The octupole polarizability of Hulthén's screened hydrogen atom (screening 1/3), in three dimensions

One particle moves in the 3D continuum with H = −½∇² + V and V = −(1/3)/(exp(r/3) − 1). The positive function ψ = [exp(−5r/6) − exp(−7r/6)]/r solves Hψ = Eψ with E = −25/72, and so is the ground state. For W = r³ P₃(cos θ), bound α = 2⟨Wψ|(H − E)⁻¹|Wψ⟩/⟨ψ|ψ⟩ from both sides, using only averages in ψ. Bounds are rounded outwards. Widths are taken from the printed bounds; other table entries, intermediate steps and diagnostics use unrounded values.

As an exception, percentages come from the printed numbers.

The density ψ² has ⟨r⁴⟩ ≈ 24.9633, ⟨r⁵⟩ ≈ 90.7301, ⟨r⁶⟩ ≈ 378.610, ⟨r⁷⟩ ≈ 1785.48 and ⟨r⁸⟩ ≈ 9397.48. With u = rψ′/ψ, ⟨u²r⁴⟩ ≈ 347.943, ⟨u²r⁵⟩ ≈ 1626.06 and ⟨u²r⁶⟩ ≈ 8482.54, and by parts ⟨2urᵏ⟩ = −(k + 3)⟨rᵏ⟩. The angular factor Y = P₃(cos θ) has mean square 1/7, and −r²∇²Y = 12Y.

For a trial response Fψ, the energy above E is ½⟨|∇F|²⟩, so Hylleraas's principle reads α ≥ ⟨4FW − |∇F|²⟩. With F = f(r)Y this is (1/7)⟨4fr³ − f′² − 12f²/r²⟩. The best multiple of r³ gives Kirkwood's α ≥ (1/7)×757.22²/524.23 ≈ 156.2. Adding r⁴ gives the matrix [524.230, 2177.52; 2177.52, 10601.1] and source v = (757.220, 3570.96), so f = 0.3083 r³ + 0.2735 r⁴ and α ≥ (1/7)×1210.19 ≈ 172.88.

From above, take any flow J that carries the induced charge, −∇·(ψ²J) = 2ψ²W. Then ⟨4FW − |∇F|²⟩ = ⟨|J|² − |J − ∇F|²⟩, so α ≤ ⟨|J|²⟩ (Thomson's principle), with no need for a gap. For J = aY r̂ + br∇Y, any a(r) fixes 12b = 2r⁴ + ra′ + (2 + 2u)a, and α ≤ (1/7)⟨a² + 12b²⟩. A purely angular flow gives α ≤ (1/21)⟨r⁸⟩ ≈ 447.5. For a = cr², the bound is (1/84)[37589.9 − 2×3786.10c + Bc²], with B = 4×347.943 − 28×24.9633 ≈ 692.80. At c ≈ 5.465 it is α ≤ 201.2. Two terms have B = [692.797, 2875.03; 2875.03, 13863.8] and the source 5v, so a = 0.8639 r² + 1.109 r³ and α ≤ 172.90.

With n terms on each side (powers 3, 4, 5, 6, … in f, and one lower in a):
n | ms | α ≥ | α ≤ | width/α
1 | 1 | 156 | 202 | 27%
2 | 3 | 172.884 | 172.895 | 0.0064%
3 | 6 | 172.88751 | 172.88764 | 7.5×10⁻⁵%
4 | 10 | 172.8875395 | 172.8875399 | 2.3×10⁻⁷%

Before rounding, the width is exactly ⟨|J − ∇F|²⟩. The flow accounts for 63% of it at n = 1 and 68% at n = 2. Kirkwood's value, 156.251, is 9.6% too low. Read backwards with the last row, Unsöld's α ≤ 2⟨W²⟩/Δ limits the gap Δ from E to this channel's spectrum to at most 0.6257, which says less than the continuum's threshold, 25/72 above E.